Slicing a valley into transverse oscillators

(a) A particle in two dimensions has H = −∇² + V with V = x⁴/2 − x/2 + 16(y − x²/4)² (ħ²/2m = 1). E₀ is its lowest energy. Bound E₀ from below by solving for y at fixed x, and from above by a trial state.
(b) As in (a), with V = x⁴/2 − x + 16(y − x²/4)².
(c) As in (a), with V = x⁴/2 − 2x + 16(y − x²/4)².

Bounds are rounded outwards (lower ones down, upper ones up). Gaps and percentages come from the rounded numbers as printed.

(a) At fixed x the y oscillator has energy at least 4. So E₀ is at least the lowest level of a particle on the line, for which now V = x⁴/2 − x/2 + 4. For real W(x), integrating ‖ψ′ + Wψ‖² by parts gives H = A†A + U, with A = d/dx + W and U = V + W′ − W². As A†A ≥ 0, E₀ ≥ inf U, and a number lies under U if the difference can be written with no negative term.

With W = ax, U = x⁴/2 − a²x² − x/2 + a + 4, and inf U is largest near a = 0.672. For W = x/2,
  W′ = 1/2 and W² = x²/4
  U = x⁴/2 − x²/4 − x/2 + 9/2
  U − 33/8 = x⁴/2 − x²/4 − x/2 + 3/8 = (1/2)(x² − 1/2)² + (1/4)(x − 1)² ≥ 0
so E₀ ≥ 33/8 = 4.125.

With W = bx + a, U = x⁴/2 − b²x² − (2ab + 1/2)x − a² + b + 4, and inf U is largest near a = −0.296 and b = 0.845. For W = 4x/5 − 3/10,
  W′ = 4/5 and W² = 16x²/25 − 12x/25 + 9/100
  U = x⁴/2 − 16x²/25 − x/50 + 471/100
  U − 112/25 = x⁴/2 − 16x²/25 − x/50 + 23/100 = (1/2)(x² − 13/20)² + (1/100)(x − 1)² + 7/800 ≥ 0
so E₀ ≥ 112/25 = 4.48.

Upper bound, in the plane. Under ψ², let x and y − κx²/4 be independent Gaussians with variances α and β, and means x₀ and 0. The Gaussian has ⟨H⟩ = 1/(4α) + 1/(4β) + κ²(x₀² + α)/(16β) + x₀⁴/2 + 3x₀²α + 3α²/2 − x₀/2 + 16β + (1 − κ)²(x₀⁴ + 6x₀²α + 3α²), and α = 3/8, β = 1/8, κ = 3/4 and x₀ = 3/16 give E₀ ≤ 2/3 + 2 + 945/8192 + 20625/131072 + 2 + 32913/1048576 < 4.971.

So 4.480 ≤ E₀ ≤ 4.971, a gap of 9.5% of the zero-point energy (5.16). Numerically (uncertified) E₀ ≈ 4.9251. On the same scale the lower bounds 4.125 and 4.480 miss it by 16% and 8.6%, and the upper by 0.89%. The problem on the line has its level near 4.7897, so slicing causes 30% of the best lower bound's miss.

(b) At fixed x the y oscillator has energy at least 4. So E₀ is at least the lowest level of a particle on the line, for which now V = x⁴/2 − x + 4.

With W = ax², U = (1/2 − a²)x⁴ + (2a − 1)x + 4, and inf U is largest near a = 0.500. For W = x²/2,
  W′ = x and W² = x⁴/4
  U = x⁴/4 + 4
  U − 4 = x⁴/4 ≥ 0
so E₀ ≥ 4.

With W = bx + a, U = x⁴/2 − b²x² − (2ab + 1)x − a² + b + 4, and inf U is largest near a = −0.537 and b = 0.932. For W = x − 1/2,
  W′ = 1 and W² = x² − x + 1/4
  U = x⁴/2 − x² + 19/4
  U − 17/4 = x⁴/2 − x² + 1/2 = (1/2)(x² − 1)² ≥ 0
so E₀ ≥ 17/4 = 4.25.

With W = kx² + bx + a, U = (1/2 − k²)x⁴ − 2bkx³ − (2ak + b²)x² + (−2ab + 2k − 1)x − a² + b + 4, and inf U is largest near a = −0.407, b = 0.714 and k = 0.318. For W = 3x²/8 + 5x/8 − 3/8,
  W′ = 3x/4 + 5/8 and W² = 9x⁴/64 + 15x³/32 + 7x²/64 − 15x/32 + 9/64
  U = 23x⁴/64 − 15x³/32 − 7x²/64 + 7x/32 + 287/64
  U − 35/8 = (23/64)(x² − 15x/23 − 1/2)² + (1/320)(x − 5/2)² + 173x²/1840 ≥ 0
so E₀ ≥ 35/8 = 4.375.

Upper bound, in the plane. The Gaussian has ⟨H⟩ = 1/(4α) + 1/(4β) + κ²(x₀² + α)/(16β) + x₀⁴/2 + 3x₀²α + 3α²/2 − x₀ + 16β + (1 − κ)²(x₀⁴ + 6x₀²α + 3α²), and α = 1/3, β = 1/8, κ = 2/3 and x₀ = 1/3 give E₀ ≤ 3/4 + 2 + 8/81 − 4/81 + 2 + 46/729 = 14179/2916 < 4.863.

So 4.375 ≤ E₀ ≤ 4.863, a gap of 9.1% of the zero-point energy (5.39). Numerically (uncertified) E₀ ≈ 4.7975. On the same scale the lower bounds 4.000, 4.250 and 4.375 miss it by 15%, 10% and 7.8%, and the upper by 1.2%. The problem on the line has its level near 4.6385, so slicing causes 38% of the best lower bound's miss.

(c) At fixed x the y oscillator has energy at least 4. So E₀ is at least the lowest level of a particle on the line, for which now V = x⁴/2 − 2x + 4.

With W = ax², U = (1/2 − a²)x⁴ + (2a − 2)x + 4, and inf U is largest near a = 0.618. For W = x²/2,
  W′ = x and W² = x⁴/4
  U = x⁴/4 − x + 4
  U − 13/4 = x⁴/4 − x + 3/4 = (x − 1)²[(1/4)(x + 1)² + 1/2] ≥ 0
so E₀ ≥ 13/4 = 3.25.

With W = bx² + a, U = (1/2 − b²)x⁴ − 2abx² + (2b − 2)x + 4 − a², and inf U is largest near a = −0.312 and b = 0.707. For W = 2x²/3 − 1/3,
  W′ = 4x/3 and W² = 4x⁴/9 − 4x²/9 + 1/9
  U = x⁴/18 + 4x²/9 − 2x/3 + 35/9
  U − 29/8 = x⁴/18 + 4x²/9 − 2x/3 + 19/72 = (8/19)(x − 19/24)² + x⁴/18 + 4x²/171 ≥ 0
so E₀ ≥ 29/8 > 3.62.

With W = kx² + bx + a, U = (1/2 − k²)x⁴ − 2bkx³ − (2ak + b²)x² + (−2ab + 2k − 2)x − a² + b + 4, and inf U is largest near a = −0.794, b = 0.630 and k = 0.500. For W = x²/2 + 2x/3 − 5/6,
  W′ = x + 2/3 and W² = x⁴/4 + 2x³/3 − 7x²/18 − 10x/9 + 25/36
  U = x⁴/4 − 2x³/3 + 7x²/18 + x/9 + 143/36
  U − 99/25 = x⁴/4 − 2x³/3 + 7x²/18 + x/9 + 11/900 = (1/4)(x² − 4x/3 − 1/6)² + x²/36 + 19/3600 ≥ 0
so E₀ ≥ 99/25 = 3.96.

Upper bound, in the plane. The Gaussian has ⟨H⟩ = 1/(4α) + 1/(4β) + κ²(x₀² + α)/(16β) + x₀⁴/2 + 3x₀²α + 3α²/2 − 2x₀ + 16β + (1 − κ)²(x₀⁴ + 6x₀²α + 3α²), and α = 1/3, β = 1/8, κ = 5/6 and x₀ = 7/12 give E₀ ≤ 3/4 + 2 + 2425/10368 − 24959/41472 + 2 + 23425/746496 < 4.42.

So 3.96 ≤ E₀ ≤ 4.42, a gap of 7.9% of the zero-point energy (5.82). Numerically (uncertified) E₀ ≈ 4.317. On the same scale the lower bounds 3.25, 3.62 and 3.96 miss it by 18%, 12% and 6.1%, and the upper by 1.8%. The problem on the line has its level near 4.086, so slicing causes 65% of the best lower bound's miss.